Inner projections for a two-electron quantum dot, with truncated Coulomb repulsion

Two electrons in ℝ² have H = ½(p₁² + p₂² + r₁² + r₂²) + V in oscillator units, with V = 10/(0.5 + r) at distance r. E is the lowest level with relative angular momentum 4 (a singlet) and an unexcited centre of mass.

Bounds are rounded outwards (lower ones down, upper ones up). Gaps come from the printed numbers.

Write the state as f(r) times the free r⁴ exp(−r²/4). On f, H = 6 + K + V, and means ⟨…⟩ have the weight r⁹ exp(−r²/2). Here Krᵏ = k rᵏ − k(k + 8) rᵏ⁻², so Kr² = −20 + 2r² and Kr³ = −33r + 3r³. Its levels are 0, 2, 4, 6, … ⟨Krᵏ⟩ = 0 and ⟨r⟩ = μ = (315/128)√(π/2) ≈ 3.084328 give ⟨r²⟩ = 10, ⟨r³⟩ = 11μ, ⟨r⁴⟩ = 120, ⟨r⁵⟩ = 143μ, ⟨r⁶⟩ = 1680 and ⟨r⁷⟩ = 2145μ.

Schwarz's inequality gives V ≥ |g⟩⟨g|/⟨g²/V⟩ for any g. Choosing g = (K − ε)f makes this weaker repulsion solvable: it lifts as many of K's levels above ε as the quadratic form G = ⟨fg⟩ + ⟨g²/V⟩ has negative directions. Try f = 1, with Kf = 0 and 1/V = (0.5 + r)/10:
⟨(0.5 + r)f²⟩ = ⟨1/2 + r⟩ = 1/2 + μ.
So G ≈ 0.35843ε² − ε, negative from 0 to 2.790. K's next level is 2, so this proves only E − 6 ≥ 2.

At ε = 2.75, two levels must be lifted:
f = 1 − 0.069r² − 0.0056r³
g = −1.37 + 0.1848r + 0.05175r² − 0.0014r³
⟨fg⟩ ≈ −0.1818
⟨g²/V⟩ ≈ 0.06596;
f = 1 + 0.2r² − 0.0055r³
g = −6.75 + 0.1815r − 0.15r² − 0.001375r³
⟨fg⟩ ≈ ⟨−6.75 + 0.1815r − 1.5r² + 0.07205r³ − 0.0309983r⁴ + 0.00055r⁵ + 7.56250×10⁻⁶r⁶⟩ ≈ −22.2102
⟨g²/V⟩ ≈ ⟨2.27813 + 4.43374r − 0.142128r² + 0.204r³ − 0.00248871r⁴ + 0.00222071r⁵ + 0.0000413445r⁶ + 1.89063×10⁻⁷r⁷⟩ ≈ 22.2047.
G ≈ [[−0.11584, −0.000270], [−0.000270, −0.0055]] is negative definite, so E − 6 ≥ 2.75. Bazley's projection on 1, 2, 4, 8 and 16 of K's eigenfunctions gives 2.000, 2.75057, 2.750670, 2.7507109 and 2.75071453.

Building f from the first n of 1, r², r³, …, with Rayleigh–Ritz in the same, encloses E − 6. Gaps are relative to V's shift of this level, about 2.75.
n | lower | upper | gap | time
2 | 2.75057 | 2.75095 | 0.014% | 8 ms
3 | 2.75064 | 2.75077 | 0.0047% | 10 ms
4 | 2.750702 | 2.750721 | 0.00069% | 10 ms
6 | 2.75071420 | 2.75071488 | 2.5×10⁻⁵% | 20 ms
8 | 2.750714699 | 2.750714735 | 1.3×10⁻⁶% | 30 ms
So 8.750714699 ≤ E ≤ 8.750714735.